The best order of 6 unequal line charges in a linear harmonic trap

6 classical particles move on the x axis: 5 of kind A (charge q = 1, trap energy 0.5x² − 0.2x) and 1 of kind B (charge q = 3, trap energy 1.5x² − 1.5x). A pair at distance r adds −qq′ ln r. Find the order in the ground state, and enclose its energy E₀.

Bounds, including the cost of other orders, are rounded outwards (lower ones down, upper ones up), and the closest rival's energy down and its slack up. Percentages come from the printed bounds.

In a fixed order each pair energy is convex in x′ − x, so it lies above its tangent at trial positions, a constant force qq′/r. The particles then decouple. With G the net force on one from the others and the linear term, minimizing kx²/2 − Gx, where k = q, gives E ≥ E_trial − Σ (kx − G)²/(2k) for that whole order. Take AAAAAB at −2.7, −1.7, −0.9, 0, 0.8, 2.3. For each later particle, a row gives the distance, the pair energy and the force on that particle.
A₁ | 1, 0, 1 | 1.8, −0.588, 0.5556 | 2.7, −0.993, 0.3704 | 3.5, −1.253, 0.2857 | 5, −4.828, 0.6
A₂ | 0.8, 0.223, 1.25 | 1.7, −0.531, 0.5882 | 2.5, −0.916, 0.4 | 4, −4.159, 0.75
A₃ | 0.9, 0.105, 1.1111 | 1.7, −0.531, 0.5882 | 3.2, −3.489, 0.9375
A₄ | 0.8, 0.223, 1.25 | 2.3, −2.499, 1.3043
A₅ | 1.5, −1.216, 2
particle | G | kx | slack
A₁ | −2.6117 | −2.7 | 0.0039
A₂ | −1.7882 | −1.7 | 0.0039
A₃ | −0.6312 | −0.9 | 0.036
A₄ | −0.2846 | 0 | 0.040
A₅ | 0.7239 | 0.8 | 0.0029
B₆ | 7.0918 | 6.9 | 0.0061
The rows' pair energies sum to −7.662 − 5.383 − 3.915 − 2.276 − 1.216, and the trap adds 11.200. The minimum for AAAAAB is therefore in [−9.345, −9.251].

trial for AAAAAB | lower | upper | gap/(Σ_pairs qq′)
equal spacing 1 from −2.9, matched to the equilibrium | −11.4 | −8.6 | 11%
equilibrium rounded to 0.1 | −9.345 | −9.251 | 0.38%
equilibrium rounded to 0.01 | −9.26983 | −9.26944 | 0.0016%
equilibrium rounded to 0.001 | −9.2695452 | −9.2695409 | 1.7×10⁻⁵%
Here Σ_pairs qq′ = 25.

The closest rival, AAAABA, taken at −2.6, −1.7, −0.8, 0, 1.5, 3.1, has the unbalanced forces −0.158, 0.166, −0.144, 0.1, 0.099, −0.062, so it can't go below its energy less its slack, −8.815 − 0.046 = −8.861. Certifying all 6 orders at their equilibria, in interval arithmetic, took under 0.01 s.
rank | order | spacings | E, at least
1 | AAAAAB | 0.96, 0.84, 0.81, 0.83, 1.55 | −9.2695418
2 | AAAABA | 0.97, 0.86, 0.84, 1.49, 1.57 | −8.824
3 | AAABAA | 0.98, 0.89, 1.50, 1.40, 0.98 | −8.25
4 | AABAAA | 1.02, 1.56, 1.33, 0.85, 0.96 | −7.58
5 | ABAAAA | 1.74, 1.32, 0.80, 0.83, 0.95 | −6.79
6 | BAAAAA | 1.34, 0.79, 0.78, 0.83, 0.95 | −5.80
The first equilibrium's energy is at most −9.2695417. So −9.2695418 ≤ E₀ ≤ −9.2695417, and the ground state is AAAAAB. Any other order costs at least 0.44 more, about 1.8% of Σ_pairs qq′.